An electron in a tetragonal nanocrystal with 16 facets

In nm, the crystal is cut out by 2x + z ≤ 8 and x + y + 2z ≤ 9, with their images under all sign changes and the exchange of x and y. Bound the lowest eigenvalue λ of the continuum −∇² with hard walls, and the confinement energy 38.1λ/m meV for an effective mass of m = 0.2 electron masses.

Bounds are rounded outwards (lower ones down, upper ones up). Gaps, percentages and energies in meV come from the printed bounds.

facet | copies | corners | area | distance from (0, 0, 0) | copies×area/distance
2x + z = 8 | 8 | (7/2, −7/2, 1), (4, −4, 0), (4, 4, 0), (7/2, 7/2, 1), (7/3, 0, 10/3) | 47√5/6 | 8√5/5 | 235/6
x + y + 2z = 9 | 8 | (0, 0, 9/2), (7/3, 0, 10/3), (7/2, 7/2, 1), (0, 7/3, 10/3) | 49√6/12 | 3√6/2 | 196/9

The volume is 1504/9 + 98 = 2386/9, and a ball of that volume has a lower level (Faber–Krahn), so λ ≥ 0.6214. A trial state that is constant on scaled copies of the surface gives λ ≤ π²Σ(area/distance)/(3×volume) ≈ π²×60.944/(3×265.11), at most 0.7563.

The section at height z or −z has the area S = 64 − 16z + z² for 0 ≤ z ≤ 1, 62 − 12z − z² for 1 ≤ z ≤ 10/3 and 162 − 72z + 8z² for 10/3 ≤ z ≤ 9/2. By Faber–Krahn in the plane it costs at least V = (2.4048255…)²π/S, so the lowest level of −f″ + Vf is a lower bound. With each slab's least V, integrate −f″ + Vf = 0.552f downwards from f(9/2) = 0:

down to z | largest S | V ≥ | −f′/f
4.25 | 0.5000 | 36.3 | 6.61
4 | 2.000 | 9.08 | 3.50
3.75 | 4.500 | 4.03 | 2.37
3.5 | 8.000 | 2.27 | 1.77
3.25 | 12.44 | 1.46 | 1.39
3 | 17.00 | 1.06 | 1.13
2.75 | 21.44 | 0.847 | 0.938
2.5 | 25.75 | 0.705 | 0.791
2.25 | 29.94 | 0.606 | 0.672
2 | 34.00 | 0.534 | 0.572
1.75 | 37.94 | 0.478 | 0.484
1.5 | 41.75 | 0.435 | 0.405
1.25 | 45.44 | 0.399 | 0.333
1 | 49.00 | 0.370 | 0.265
0.75 | 52.56 | 0.345 | 0.200
0.5 | 56.25 | 0.322 | 0.135
0.25 | 60.06 | 0.302 | 0.070
0 | 64.00 | 0.283 | 0.0025

With no node and f still growing at the middle, λ ≥ 0.552. Among states even under x → −x, y → −y and z → −z, Liu's Crouzeix–Raviart bound (10170 faces) puts the first two levels above 0.627 and 1.81. Given the second, Lehmann–Goerisch turns each Ritz upper bound into a lower one, here with polynomials on 70 tetrahedra:

degree | functions | lower | upper | gap/upper | time
2 | 96 | 0.653 | 0.668 | 2.2% | 20 ms
3 | 319 | 0.65851 | 0.65909 | 0.088% | 50 ms
4 | 752 | 0.65870 | 0.65881 | 0.017% | 0.1 s
6 | 2528 | 0.658745 | 0.658761 | 0.0024% | 0.6 s

With 0.658745 ≤ λ ≤ 0.658761, the energy is 125.490 to 125.494 meV, of which Faber–Krahn proves 94% and the slices 84%. The lowest level that is odd under x → −x lies in [1.31569, 1.31600], by the same method, so it is 125.14 to 125.21 meV higher. The lowest level that is odd under z → −z lies in [1.37947, 1.37986], by the same method, so it is 137.29 to 137.38 meV higher.